TM gap above band 3 of a hexagonal photonic crystal of round rods, with plane group p3

Light in the plane of an infinite crystal obeys −∇²E = (2πν)² εE, for the field perpendicular to the plane, where ν is 1 over the vacuum wavelength. The cell is spanned by two unit vectors 120° apart. With centres in fractional coordinates, ε = 12 in discs of radius 0.1 centred at (13/30, 1/3), (2/3, 0.1) and (0.9, 17/30); ε = 12 in discs of radius 0.07 centred at (1/6, 1/2), (1/3, 5/6) and (1/2, 2/3); and ε = 1 elsewhere. Bound max ν₃(k) and min ν₄(k) over the Brillouin zone.

Bounds, including that on |k|, are rounded outwards (lower ones down, upper ones up). So are the percentages that bound gap/midgap, which come from the printed bounds on ν.

Wave vectors are listed in the reciprocal basis, so exp(2πi G·r) is periodic for integers G = (h, j), and |G|² = (4/3)[h² + hj + j²]. The discs fill f = 3×π×0.1²/(√3/2) ≈ 0.10883 and 3×π×0.07²/(√3/2) ≈ 0.05333 of the cell. So ε has mean 2.784 and Fourier coefficients 11 × Σ f F S, where F = 2J₁(x)/x at x = 2π|G| × radius, and S is the mean of exp(−2πi G·r) over the centres. These are the first few, with each entry calculated from unrounded values:

G | G² | x | F | S | coefficient
(1, 0) | 4/3 | 0.73, 0.51 | 0.936, 0.968 | −0.202 + 0.349i, −0.333 − 0.577i | −0.415 + 0.063i
(1, 1) | 4 | 1.26, 0.88 | 0.815, 0.906 | −0.256 + 0.594i, 0.167 − 0.289i | −0.162 + 0.426i
(2, 0) | 16/3 | 1.45, 1.02 | 0.759, 0.876 | 0.159 + 0.276i, 0 | 0.145 + 0.251i
(1, 2) | 28/3 | 1.92, 1.34 | 0.605, 0.791 | 0.819 − 0.018i, 0.667 | 0.902 − 0.013i
(2, 1) | 28/3 | 1.92, 1.34 | 0.605, 0.791 | −0.425 − 0.700i, −0.333 + 0.577i | −0.462 − 0.239i
(3, 0) | 12 | 2.18, 1.52 | 0.514, 0.737 | 0.127, −0.333 | −0.066
(2, 2) | 16 | 2.51, 1.76 | 0.393, 0.660 | −0.348 + 0.274i, −0.5 − 0.866i | −0.357 − 0.206i

Write [g] for a function's matrix in the kept plane waves. Ritz's method, with [ε], gives upper bounds. By Cauchy–Schwarz, multiplication by a positive g is at least the operator that is [1/g]⁻¹ on those waves and 0 on the rest. Apply that to g = c − ε, with a constant c > 12. The omitted waves then decouple and see ε = c. So replacing [ε] by c − [1/g]⁻¹ gives lower bounds, so long as each omitted wave has |k + G|² ≥ cν².

Symmetry and time reversal leave 1/6 of the zone, a triangle with corners Γ = (0, 0), K′ = (2/3, −1/3) and K = (1/3, 1/3). There |k| ≤ 0.6667, so c = (least omitted |G| − 0.6667)²/0.66², rounded down, serves up to ν = 0.66. Where a coarse search puts the edges:

waves | next G² | c | ν₃ at Γ | ν₄ at Γ | time
13 | 16/3 | 6.19 | ≤ 0.564, no lower bound | ≤ 0.621, no lower bound | 6 ms
43 | 52/3 | 28 | [0.504, 0.529] | [0.556, 0.594] | 16 ms
121 | 48 | 90 | [0.5211, 0.5244] | [0.5809, 0.5855] | 82 ms
349 | 388/3 | 263 | [0.52336, 0.52397] | [0.58378, 0.58472] | 1.1 s

With 349 waves, the symmetry points and corners have:

k | vacuum ν² | ν₃ | ν₄
Γ | 0, 4/3 (×6) | [0.523, 0.524] | [0.583, 0.585]
M = (1/2, 0) | 1/3 (×2), 1 (×2) | [0.497, 0.499] | [0.593, 0.595]
K′ | 4/9 (×3), 16/9 (×3) | [0.427, 0.428] | [0.616, 0.618]

The quadratic form is convex in k. So on a triangle, the top Ritz value in the centre's three lowest states is greatest at a corner, and bounds ν₃ from above. Five triangles give ν₃ ≤ 0.5527:

corners | its ν there
Γ, (1/3, −1/6), (1/6, 1/6) | 0.5527, 0.5213, 0.5215
(1/6, 1/6), (1/3, −1/6), (1/3, 1/12) | 0.5091, 0.5324, 0.4988
(1/6, 1/6), (1/3, 1/12), K | 0.4999, 0.5010, 0.4348
(1/3, −1/6), (1/2, 0), K | 0.5520, 0.5036, 0.4756
(1/3, −1/6), K′, (1/2, 0) | 0.5025, 0.4356, 0.5249

For ν₄, take the lower-bound form, replace it by its tangent in k at the centre, and add a large penalty, of rank three, on its own three lowest states there. The least eigenvalue is then at most ν₄², and concave in k, so it's least at a corner. Five triangles give ν₄ ≥ 0.5535:

corners | its ν there
Γ, (1/3, −1/6), (1/6, 1/6) | 0.5662, 0.5824, 0.5797
(1/6, 1/6), (1/3, −1/6), (1/3, 1/12) | 0.5899, 0.5743, 0.5938
(1/6, 1/6), (1/3, 1/12), K | 0.5972, 0.5937, 0.6088
(1/3, −1/6), (1/2, 0), K | 0.5535, 0.5887, 0.5828
(1/3, −1/6), K′, (1/2, 0) | 0.5938, 0.6091, 0.5715

Now bisect the worst cell repeatedly, each half keeping its parent's bound if that is better.

triangles | max ν₃ ≤ | min ν₄ ≥ | gap/midgap ≥ | time
1 + 1 | 0.5988 | 0.5357 | not proved | 0.3 s
5 + 5 | 0.5527 | 0.5535 | 0.1% | 2.2 s
20 + 20 | 0.5251 | 0.5819 | 10.2% | 9.1 s
80 + 80 | 0.5240 | 0.5837 | 10.7% | 36 s

So 0.5240 < ν < 0.5837 has no TM mode. Conversely ν₃ ≥ 0.52336 at Γ and ν₄ ≤ 0.58472 there too, which encloses both edges and limits the ratio to 11.1%. Before rounding, the cutoff's uncertainty in those two levels makes up nearly all of the enclosures' combined width. Those two Ritz states hold 90% and 86% of their electric energy where ε = 12.

TE modes fill this gap: band 2 runs from below 0.518 at M = (1/2, 0) to above 0.659 at Γ.

With 151 waves and other sizes:

radius | max ν₃ | min ν₄
0.085, 0.055 | [0.572, 0.578] | [0.657, 0.665]
0.095, 0.065 | [0.536, 0.541] | [0.603, 0.610]
0.105, 0.075 | [0.505, 0.510] | [0.558, 0.564]
0.115, 0.085 | [0.479, 0.483] | [0.520, 0.525]

Raising ε anywhere lowers every frequency, so 0.541 < ν < 0.558 stays free of TM modes even if each radius errs independently by up to 0.005.